Ground-state phase diagram of the Ising model on the triangular bilayer

The infinite triangular bilayer consists of the integer points (x, y, z) with z = 0 or 1, with metric R² = x² + xy + y² + z². Each site has a spin σ = ±1, and H = Σ J σᵢσⱼ − Σ h σᵢ, counting each pair once, with couplings labelled by symmetry class.

class | R² | example | pairs per site
1 | 1 | (0,0,0) to (1,0,0), Δz = 0 | 3
1′ | 1 | (0,0,0) to (0,0,1), Δz = ±1 | 1/2
2 | 2 | (0,0,0) to (1,0,1) | 3

Bound the ground-state energy per site, E₀, for all real J₁, J₁′, J₂ and h.

With spatial averages M = ⟨σ⟩ and C = ⟨σᵢσⱼ⟩, the energy per site is E = −hM + 3J₁C₁ + (1/2)J₁′C₁′ + 3J₂C₂. An inequality that holds in every state of a small cluster can be averaged over all the cluster's symmetry images. That makes it a linear constraint on these moments in any configuration, periodic or not. Below, a, b, c, … are the values on a cluster's sites, in order, and brackets give the classes of their pairs. A star marks the image under reversal of all spins.

On the pair a (0,0,0), b (1,0,1) [in class 2], L₁ = ⟨(1−a)(1−b)⟩ = 1 − 2M + C₂ ≥ 0.
On (0,0,0), (0,0,1) [in class 1′], L₂ = ⟨(1−a)(1−b)⟩ = 1 − 2M + C₁′ ≥ 0.
On (0,0,0), (1,0,0) [in class 1], L₃ = ⟨(1−a)(1−b)⟩ = 1 − 2M + C₁ ≥ 0.
On the right triangle a (0,0,0), b (1,0,0), c (0,0,1) [ab in class 1; ac in 1′; bc in 2], ⟨(b+c−a)²⟩ = 3 − 2C₁ − 2C₁′ + 2C₂ ≥ 1, as the sum is odd, so L₄ = 1 − C₁ − C₁′ + C₂ ≥ 0.
On the sites of L₄, (a−b+c)² ≥ 1 gives L₅ = 1 − C₁ + C₁′ − C₂ ≥ 0.
On (0,0,0), (0,1,0), (1,0,1) [ab in 1; ac, bc in 2], (a+b−c)² ≥ 1 gives L₆ = 1 + C₁ − 2C₂ ≥ 0.
On the sites of L₆, (a+b+c)² ≥ 1 gives L₇ = 1 + C₁ + 2C₂ ≥ 0.
On (0,0,0), (1,0,0), (0,1,0) [all pairs in class 1], (a+b+c)² ≥ 1 gives L₈ = 1 + 3C₁ ≥ 0.
On a (0,0,0), b (1,0,0), c (0,1,0), d (0,0,1), e (1,0,1) [ab, ac, bc, de in 1; ad, be in 1′; ae, bd, cd, ce in 2], ⟨(a+b+c−d−e)²⟩ = 5 + 8C₁ − 4C₁′ − 8C₂ ≥ 1, so L₉ = 1 + 2C₁ − C₁′ − 2C₂ ≥ 0.
On a (0,0,0), b (1,0,0), c (0,1,0), d (0,0,1), e (1,0,1), f (0,1,1) [ab, ac, bc, de, df, ef in 1; ad, be, cf in 1′; ae, af, bd, bf, cd, ce in 2], ⟨(a+b+c+d+e+f−1)²⟩ = 7 − 12M + 12C₁ + 6C₁′ + 12C₂ ≥ 1, so L₁₀ = 1 − 2M + 2C₁ + C₁′ + 2C₂ ≥ 0.
On the sites of L₁₀, ⟨(a+b+c+d+e+f−3)²⟩ = 15 − 36M + 12C₁ + 6C₁′ + 12C₂ ≥ 1, so L₁₁ = 7 − 18M + 6C₁ + 3C₁′ + 6C₂ ≥ 0.

These and their starred images enclose a polytope with 13 vertices, listed here up to reversal. As E is linear, its least value at a vertex bounds E₀ from below.

vertex | k with Lₖ = 0 | M | C₁ | C₁′ | C₂ | E
I | 1, 2, 3, 4, 5, 6, 9 | 1 | 1 | 1 | 1 | (6J₁ + J₁′ + 6J₂ − 2h)/2
II | 1, 1*, 2, 2*, 4, 5, 7, 10, 10* | 0 | 1 | −1 | −1 | (6J₁ − J₁′ − 6J₂)/2
III | 2, 2*, 5, 6, 8, 10, 10* | 0 | −1/3 | −1 | 1/3 | (2J₂ − 2J₁ − J₁′)/2
IV | 1, 2, 3, 11 | 2/3 | 1/3 | 1/3 | 1/3 | (6J₁ + J₁′ + 6J₂ − 4h)/6
V | 1, 2, 10, 11 | 1/3 | 1/3 | −1/3 | −1/3 | (6J₁ − J₁′ − 6J₂ − 2h)/6
VI | 1, 3, 4, 7, 8, 9, 10, 11 | 1/3 | −1/3 | 1 | −1/3 | (3J₁′ − 6J₁ − 6J₂ − 2h)/6
VII | 2, 3, 6, 8, 9, 10, 11 | 1/3 | −1/3 | −1/3 | 1/3 | (6J₂ − 6J₁ − J₁′ − 2h)/6
VIII | 7, 8, 10, 10* | 0 | −1/3 | 1/3 | −1/3 | (J₁′ − 6J₁ − 6J₂)/6

Periodic structures realize these:
I: σ = +1 everywhere.
II: σ = −1 only where z ≡ 0 mod 2 (2-site cell).
III: σ = −1 only where y + z ≡ 0 mod 2 (4-site cell).
IV: σ = −1 only at (0,0,1), with periods (1,1,0), (−1,2,0) (6-site cell).
V: σ = −1 only at (0,0,1), (1,0,1), with periods (1,1,0), (−1,2,0) (6-site cell).
VI: σ = −1 only where x − y ≡ 0 mod 3 (6-site cell).
VII: σ = −1 only where x − y + z ≡ 0 mod 3 (6-site cell).
VIII: σ = −1 only at (0,0,0), (0,0,1), (1,0,1), with periods (1,1,0), (−1,2,0) (6-site cell).

As all 13 are realized, the bound is always exact. A realized vertex is a ground state wherever no adjacent vertex (in brackets) is lower, for example:
VI: 6J₁ + 6J₂ ≥ h (I), 12J₁ + h ≥ 3J₁′ + 6J₂ (II), 6J₁ + 6J₂ ≥ J₁′ + h (IV), 3J₁ ≥ J₁′ (V), h ≥ 0 (VI*), 3J₂ ≥ J₁′ (VII), h ≥ J₁′ (VIII).
VII: 6J₁ + J₁′ + 3J₂ ≥ h (I), h ≥ J₁′ (III), 6J₁ + J₁′ ≥ h (IV), J₁ ≥ J₂ (V), J₁′ ≥ 3J₂ (VI), h ≥ 0 (VII*).
VIII: 6J₁ ≥ J₁′ + 3J₂ (II), 3J₂ ≥ J₁′ (III), J₁′ ≥ h (VI), J₁′ + h ≥ 0 (VI*).

The last table starts from the box in which each moment has its own range, and admits the Lₖ by cluster size. It counts the region's vertices and those that a structure realizes. The searches whose results were kept took 0.02 s, with candidate clusters and inequalities already listed.

inequalities | vertices | realized | relative volume
none | 16 | 2 | 15.2
up to 2 sites | 9 | 3 | 3.80
up to 3 sites | 13 | 8 | 1.31
up to 5 sites | 11 | 8 | 1.13
up to 6 sites | 13 | 13 | 1.00